Weighted clusters for the spin-1/2 J–Q model on a planar tiling (3.4.3.4; 3.4.8.4; 4.8.4.8), J = (1, 1, 1), Q = 0.5

Spins 1/2 sit on an infinite planar tiling with the polygons (3.4.3.4; 3.4.8.4; 4.8.4.8) around its vertices. Its 2D cell has ten sites (A1, A2, B1 to B4, C1 to C4), and B3(0,−1) is B3 shifted by (0,−1) cells. Each cell's 20 bonds form three symmetry classes:
class 1, J₁ = 1: A1–B1, A1–B2, A1–B3(0,−1), A1–B4(0,−1), A2–B1, A2–B2(1,0), A2–B3, A2–B4(1,0) (making a connected net)
class 2, J₂ = 1: B1–C1, B1–C3, B2–C3, B2–C4, B3–C1, B3–C2, B4–C2, B4–C4 (making octagons)
class 3, J₃ = 1: C1–C2, C1–C3, C2–C4, C3–C4 (making squares)
H = Σ J Sᵢ·Sⱼ − Q Σ R counts each bond once, with Q = 0.5 and ħ = 1. Each cell has a term R on the ring C1–C2–C4–C3. On a ring 1–2–3–4, R = Π₁₂Π₃₄ + Π₁₄Π₂₃, with the singlet projector Πᵢⱼ = 1/4 − Sᵢ·Sⱼ. Bound the ground-state energy per site, e.

Bounds are rounded outwards (lower ones down, upper ones up). Unless stated otherwise, gaps and percentages come from the printed numbers.

Let c₁, c₂, c₃ be the means of ⟨S·S⟩ over each class and r that of ⟨R⟩ over the rings. Then e = 0.8 c₁ + 0.8 c₂ + 0.4 c₃ − 0.05 r. One bond has S·S = −3/4, 1/4 at total spin 0, 1, with levels −0.75, 0.25. R lies between 0 and 3/2. Term by term, e ≥ −(21/10) × 0.75 = −1.5750.

Any state bounds e from above. These repeat a unit along the given cell vectors, perhaps with commuting or disjoint gates on top, so that interval arithmetic can evaluate them on the infinite lattice.
optimized unit | repeated by | e ≤
ten unentangled spins | (1,0) (0,1) | −0.3656
one 10-site cluster | (1,0) (0,1) | −0.5297
one 11-site and one 9-site cluster joined by three 4-site gates | (1,0) (0,2) | −0.5626

For Anderson's cluster bound, spread one cell's total couplings, 8 for c₁, 8 for c₂, 4 for c₃ and −0.5 for r, over the matching terms in a cluster, to make an operator W. Averaged over its symmetry copies, ⟨W⟩ = 10e in the ground state, so e ≥ λ/10 for its lowest eigenvalue λ. The weights can be tuned, and other terms added with weights that cancel over equivalent places, since neither changes that average. These are five of 34 clusters tried with tuned weights, each the best trade-off of bound and simplicity in its size range, except III, picked as a weaker contrast:
I, a class-1 bond with four of its six neighbours and two further sites: A1, B1, C3, B2, C1, B3(0,−1), C4, C2
II, a square with four of its six neighbours and two further sites: A1, B1, C3, B2, C1, C4, C2, B3(0,−1), B4(0,−1), C2(0,−1)
III, a class-3 square with its four neighbours and four further sites: C1, C2, C4, C3, B1, B2, B3, B4, A1, A2, A1(0,1), A2(−1,0)
IV, B1 with its four neighbours and eight further sites: B1, C1, C3, A1, A2, B2, B3, C2, C4, B2(1,0), B3(0,−1), B4(1,0), B4(0,−1)
V, a triangle with its six neighbours and seven further sites: B3, C1, C2, C3, C4, B2, B1, B4, A2, A1(0,1), A1, A2(−1,0), B1(0,1), B4(1,0), B1(−1,0), B4(0,−1)

The table has certified lower bounds on e, with the number of free weights in brackets. The gap is from a row's best bound to the best trial state's energy, relative to 0.5564, that state's depth below the infinite-temperature energy −0.00625.
cluster | sites | bonds by class | equal weights | tuned weights | added pair terms | added four-site terms | gap | seconds
I | 8 | 3+4+4 | −0.7137 | −0.6442 (8) | −0.6336 (13) | −0.6265 (67) | 11% | 0.3
II | 10 | 4+6+4 | −0.7115 | −0.6123 (4) | −0.5990 (9) | −0.5915 (39) | 5.2% | 0.7
III | 12 | 8+8+4 | −0.6499 | none free | none free | none free | 16% | <0.1
IV | 13 | 8+6+4 | −0.6223 | −0.5896 (7) | −0.5812 (17) | not run | 3.3% | 1
V | 16 | 12+8+4 | −0.6065 | −0.6030 (4) | −0.6030 (9) | not run | 7.3% | 11
On IV, tuned weights close 55% of the gap from −0.6223 and added pair terms 14%. The 10 sites of II beat the 12 of III by 0.0584.

Number the sites of IV from 1 to 13. Each row's terms share its weight evenly.
for | terms | equal weight | mean in a ground state of that W | tuned weight
c₁ | 1–4, 1–5 | 2 | −0.292 | 2.65
c₁ | 4–6, 5–7 | 2 | −0.221 | 2
c₁ | 4–11, 5–10 | 2 | −0.425 | 1.67
c₁ | 4–13, 5–12 | 2 | −0.425 | 1.68
c₂ | 1–2, 1–3 | 8/3 | −0.173 | 3.49
c₂ | 2–7, 3–6 | 8/3 | −0.518 | 1.92
c₂ | 6–9, 7–8 | 8/3 | −0.154 | 2.59
c₃ | 2–3 | 1 | −0.269 | 0.93
c₃ | 2–8, 3–9 | 2 | 0.011 | 2.11
c₃ | 8–9 | 1 | −0.683 | 0.96
r | 2–8–9–3 | −0.5 | 0.628 | −0.5
Equal weights let c₂ be −0.518 on 2–7 but −0.154 on the equivalent 6–9. Tuning gives these two terms the weights 0.96 and 1.3, and both means become −0.079 in a mixture of the tuned W's lowest states. For total Sᶻ = 1/2, 3/2, 5/2, 7/2, 9/2, W's lowest levels are −5.8978, −5.8978, −5.8951, −3.8451, −1.7681, and no other sector goes below the least of them. With these rounded weights, interval Cholesky factorization proves W ≥ −5.8978, so e ≥ −0.5898. The table's −0.5896 comes from a separate certificate, with the weights tuned to seven decimals.

That optimum still tells apart operators that the lattice makes equivalent. Added terms equalize the sets (a), (b) and (c) in turn, each the best of up to four tried, using four of the ten further free weights.
set | added terms | mean just before its turn | weight
(a) | S·S on 1–6, 1–7 | 0.170 | −0.9
(a) | S·S on 10–12, 11–13 | 0.250 | 0.9
(b) | S·S on 1–8, 1–9 | 0.043 | 0.08
(b) | S·S on 2–6, 3–7 | 0.007 | −0.63
(b) | S·S on 6–8, 7–9 | 0.075 | 0.55
(c) | S·S on 1–10, 1–11 | 0.213 | −0.18
(c) | S·S on 6–13, 7–12 | 0.230 | 0.18
The eleven earlier weights are now 2.56, 1.8, 1.79, 1.85, 3.35, 1.97, 2.68, 1.22, 2.06, 0.72, −0.5. With this rounding, W ≥ −5.8227, so e ≥ −0.5823, a gain of 0.0075. With unrounded weights, the three steps bring 71%, 26% and 2% of the gain (99% in all, owing to rounding). The table's −0.5812 comes from a separate certificate, with all 17 free weights tuned to seven decimals.

The best lower bound is the table's entry for IV with added pair terms, whose certificate isn't printed. So −0.5812 ≤ e ≤ −0.5626, which is 0.1970 to 0.2156 below the unentangled state's −0.3656. Diagonalizing 20 sites with periods (1,1) (1,−1) gives an uncertified −0.5756.
uncertified mean | optimum of cluster IV | best trial state | difference × coefficient in e
c₁ | −0.3544 | −0.3455 | 0.0071
c₂ | −0.0539 | −0.0220 | 0.0255
c₃ | −0.4621 | −0.4883 | −0.0105
r | 1.3913 | 1.4658 | −0.0037
The last column adds up to 0.0184, which differs from cluster IV's gap of 0.0186 owing to rounding.

Retuning cluster IV, without added terms, at other values of Q gives these bounds, beside its uncertified means:
Q | e ≥ | c₁ | c₂ | c₃ | r
−0.1 | −0.5502 | −0.35 | −0.22 | −0.24 | 0.004
0.1 | −0.5503 | −0.35 | −0.22 | −0.24 | 0.01
0.3 | −0.5646 | −0.35 | −0.11 | −0.40 | 1.16
0.7 | −0.6166 | −0.36 | −0.06 | −0.46 | 1.37
0.9 | −0.6445 | −0.36 | −0.05 | −0.47 | 1.41
1.3 | −0.7018 | −0.37 | −0.03 | −0.48 | 1.45
Used as a trial state at another Q, the original ground state has energy e + (−0.1 r)(Q − 0.5), which can't be below that row's bound. Since e ≤ −0.5626, Q = 0.1 gives r ≥ (−0.5503 + 0.5626)/0.04 ≥ 0.307.